Is there a gap in a qubit chain with the moves 001 ↔ 100 and 011 ↔ 111?

Each site of an infinite chain has the states |0⟩, |1⟩, and H = Σhᵢ, where hᵢ acts on 3 consecutive sites as P₁ + 2P₂ + P₃, with orthogonal projectors on
P₁: 2|001⟩ − |100⟩
P₂: |011⟩ − 3|111⟩
P₃: the span of |010⟩, |101⟩
Bound Δ, the infimum of the positive spectrum over all finite defects and domain walls between zero-energy states.

All bounds are rounded outwards (lower ones down, upper ones up). The percentage width comes from the printed bounds, as does the percentage after “at least”, which is rounded down.

Up to period 3, the repeating pattern on which no term acts is 0.

Upper bounds. H maps a finite defect in such patterns only to other shapes and positions of it, and any positive level among these is at least Δ (z is the Bloch phase per step, tried at ±1). A search of hundreds of defects for low levels gave these examples:
- …000 1 000… only hops, in steps of 2. On it 5H = 10 − 2z − 2z⁻¹. At z = 1 this is 6/5.
- …000 11 000… reaches more than 1000 shapes. Keeping 3, 10, 40, 200, 1000 of them, always adding the narrowest neighbour (widths up to 4, 5, 7, 10, 12), and minimizing ⟨H²⟩/⟨H⟩, which ignores zero modes, gives Δ ≤ 0.925, 0.861, 0.8024, 0.7979, 0.7978, the last at z = 1.

On 4 sites, h₁+h₂ splits the strings on which it acts into connected classes:
0001 0100: [[4,−2], [−2,6]]/5, characteristic polynomial 5x² − 10x + 4, eigenvalues (5 − √5)/5, (5 + √5)/5
0010 1000: [[9,−2], [−2,1]]/5, characteristic polynomial 5x² − 10x + 1, eigenvalues (5 − 2√5)/5, (5 + 2√5)/5
0011 0111 1001 1011 1100 1111: [[5,−3,−2,0,0,0], [−3,10,0,0,0,−3], [−2,0,5,0,−2,0], [0,0,0,6,0,−3], [0,0,−2,0,1,0], [0,−3,0,−3,0,18]]/5, eigenvalues 0.000450, 0.549, 1.04, 1.32, …
0101 (and 1 more with this spectrum): 2
0110 1110: [[1,−3], [−3,9]]/5, eigenvalues 0, 2
1101: 1

On 5 sites, h₁+h₂+h₃ has these classes:
00001 00100 10000: [[4,−2,0], [−2,10,−2], [0,−2,1]]/5, characteristic polynomial 25x³ − 75x² + 46x − 4, eigenvalues 0.104, 0.701, 2.19
00010 01000: [[9,−2], [−2,6]]/5, eigenvalues 1, 2
the 12 strings connected to 00011: eigenvalues 0.0909, 0.543, 0.715, 1.11, …
00101 10001 10100: [[14,−2,0], [−2,5,−2], [0,−2,11]]/5, characteristic polynomial 25x³ − 150x² + 271x − 134, eigenvalues 0.805, 2.30, 2.90
00110 01110 10010 10110 11000 11110: [[5,−3,−2,0,0,0], [−3,10,0,0,0,−3], [−2,0,10,0,−2,0], [0,0,0,6,0,−3], [0,0,−2,0,1,0], [0,−3,0,−3,0,18]]/5, eigenvalues 0.104, 0.617, 1.05, 1.98, …
01010 (and 1 more with this spectrum): 3
01101 11101: [[6,−3], [−3,14]]/5, eigenvalues 1, 3
11010: 2

A short certificate, checked exactly, is M = 0.02{h₁,h₂} + 0.1{h₂,h₃} + 0.36{h₃,h₄} + 0.52{h₄,h₅} + 0.06{h₁,h₃} + 0.47{h₂,h₄} + 0.47{h₃,h₅} + 0.6{h₁,h₄} + 0.4{h₂,h₅} + {h₁,h₅} + ΣᵢΣ_P aᵢ(P) g(P) Pᵢ ≥ 0, where h = Σg(P) P:
projector | g | a₁, a₂, a₃, a₄, a₅ | g − Σa
P₁ | 1 | 0.02, 0.07, 0.12, 0.14, 0.17 | 0.48
P₂ | 2 | 0.1, 1, 0.1, 0.8, −0.48 | 0.48
P₃ | 1 | 0.15, 0.05, 0.5, 0.3, −0.48 | 0.48
The anticommutators have total weight 1 at each distance up to 4, as in H², and farther terms commute and have products ≥ 0. So the translates of M add up to at most H² − 0.48H, and Δ ≥ 0.48.

Lower bounds. Let εₘ be the least nonzero level of m consecutive terms with open ends. Terms more than 2 apart commute, so their products are ≥ 0, and ‖h‖ ≤ 2. Squaring the block and adding its translates, as Knabe did, then gives Δ ≥ (mεₘ − 2² × 2)/(m − 2), which no length below makes positive. More flexibly, a semidefinite program makes Σᵢⱼhᵢhⱼ/(m − |i − j|) − γΣhᵢ/m + Y⊗1 − 1⊗Y ≥ 0 on the block, where Y acts on the excited states of m − 1 terms, within each class of strings that they connect. Over all translates Y cancels and only distant products are missing, so H² ≥ γH and Δ ≥ γ.
m | largest matrix | εₘ ≥ | in the class of | unknowns in Y | γ | seconds
3 | 12 | 0.0909 | 00011 | 31 | fails (≈ −0.71) | 0.02
4 | 27 | 0.1046 | 000011 | 120 | 0.610 | 0.06
5 | 54 | 0.1107 | 0000001 | 514 | 0.736 | 0.2
6 | 112 | 0.1110 | 00000010 | 2055 | 0.779 | 3
7 | 224 | 0.1110 | 000000001 | 8637 | 0.7927 | 103

What mattered at m = 5. Each version of that inequality is limited by a worst block state (uncertified), whose products at distance 0, 1, … add up to about the best γ, in units of its energy. With Y = 0 it has 54, 41, 4, 1, <1% of its energy on successive terms, whereas Y forces equal shares.
version | % of its energy in the leading parts of h | products by distance | γ
Y = 0 | P₁: 58, P₃: 42 | 1.000, −0.952, −0.203, ≈0, ≈0 | none
no products beyond distance 2 | P₁: 68, P₃: 25, P₂: 7 | 1.070, −0.122, −0.651 | 0.296
full | P₁: 75, P₃: 24, P₂: 1 | 1.011, −0.145, −0.461, 0.254, 0.078 | 0.736

So 0.7927 ≤ Δ ≤ 0.7978, a width of 0.64% of the upper bound. The level ε₇ ≤ 0.1111, with 53, 42, 3, 2, <1, <1, ≈0% of its energy on successive terms, lies at least 85% below Δ: the ends put it inside the bulk gap.